Quantum Max Cut on a 3-regular triangle-free graph with 12 vertices and 18 edges

On 12 qubits, hᵢⱼ = (1 − SWAPᵢⱼ)/2 projects on a singlet. Bound the top eigenvalue λ of Σ hᵢⱼ over the 18 edges 1–2, 1–5, 1–9, 2–3, 2–11, 3–4, 3–12, 4–5, 4–8, 5–6, 6–7, 6–10, 7–8, 7–12, 8–9, 9–10, 10–11, 11–12.

Bounds are rounded outwards (lower ones down, upper ones up). Percentages come from the printed bounds, and the share of λ that the matching achieves is rounded down.

Any state's score bounds λ from below. A maximum cut, {1,2,4,6,8,10,12} | {3,5,7,9,11}, misses 1–2, 4–8, 6–10, and scores 15/2 as a product state. Singlets on the matching 1–9, 2–11, 3–12, 4–5, 6–10, 7–8 leave 1/4 on the other edges, and score 6 + 12/4 = 9.

From above, a star of d edges has Σh ≤ (d+1)/2, so the positive parts of 2⟨h⟩ − 1 form a fractional matching. Its dual, yᵢ + yⱼ ≥ 1 with y = 1/2 on every vertex, gives λ ≤ (18 + 6)/2 = 12.

Squares of Hermitian operators are nonnegative, and expand by h² = h and {hᵢⱼ, hᵢₖ} = (hᵢⱼ + hᵢₖ − hⱼₖ)/2. Images are under the 8 symmetries generated by (3 11)(4 10)(5 9)(6 8) and (1 4)(2 3)(7 10)(8 9)(11 12).
  (2 − (h₁,₂ + h₁,₅ + h₁,₉))² = 4 − 2(h₁,₂ + h₁,₅ + h₁,₉) − 0.5(h₂,₅ + h₂,₉ + h₅,₉), weight 1, 4 images
  (2 − (h₁,₂ + h₂,₃ + h₂,₁₁))² = 4 − 2(h₁,₂ + h₂,₃ + h₂,₁₁) − 0.5(h₁,₃ + h₁,₁₁ + h₃,₁₁), weight 1, 4 images
  (2 − (h₁,₅ + h₄,₅ + h₅,₆))² = 4 − 2(h₁,₅ + h₄,₅ + h₅,₆) − 0.5(h₁,₄ + h₁,₆ + h₄,₆), weight 1, 4 images
The weighted sum is ≥ 0, with constant 4×4 + 4×4 + 4×4 = 48. Dropping non-edges, each coefficient of −h should reach 4:
  1–2, 3–4, 7–12, 10–11: 2×2 = 4
  8 edges like 1–5: 2×2 = 4
  2–3, 2–11, 3–12, 11–12: 2×2 = 4
  5–6, 8–9: 2×2 = 4
So λ ≤ 48/4 = 12.

Diagonalization certifies 10.2567 ≤ λ ≤ 10.2568. Measured from the lower end, the stars are 17% off and these squares 17%. At level k of a hierarchy, a semidefinite program finds the best sum of squares of degree-k polynomials in Paulis or swaps:
  Pauli level 1 (13 moments): λ ≤ 14.6251, 43% off
  swap level 1 (225 moments): λ ≤ 11.0726, 8.0% off
  Pauli level 2 (225 moments, 0.2 s): λ ≤ 10.6788, 4.1% off
  swap level 1 plus products of two edges (917 moments, 2 s): λ ≤ 10.3226, 0.64% off

Uncertified ⟨h⟩ at swap level 1 (in brackets, the top eigenstate), for one edge of each symmetry class: 0.62 (0.80) on 1–2, 0.60 (0.45) on 1–5, 0.63 (0.47) on 2–3, 0.64 (0.80) on 5–6.

Total spin 6 scores 0. For each lower total spin S, the top eigenvalue, and its bound from swap level 1 with ⟨hS²⟩ = S(S+1)⟨h⟩ imposed:
  S = 5, irrep [11,1], dimension 12 − 1 = 11: x/2 ≈ 2.707, where x² − 8x + 14 = 0; bound 2.969
  S = 4, irrep [10,2], dimension 66 − 12 = 54: 5.129; bound 5.770
  S = 3, irrep [9,3], dimension 220 − 66 = 154: 7.388; bound 7.999
  S = 2, irrep [8,4], dimension 495 − 220 = 275: 9.151; bound 9.601
  S = 1, irrep [7,5], dimension 792 − 495 = 297: 10.020; bound 10.666
  S = 0, irrep [6,6], dimension 924 − 792 = 132: 10.257; bound 11.023
Only S = 0 and 1 have bounds reaching λ.

By the printed squares alone, the matching achieves 9/12 ≥ 75.0% of λ.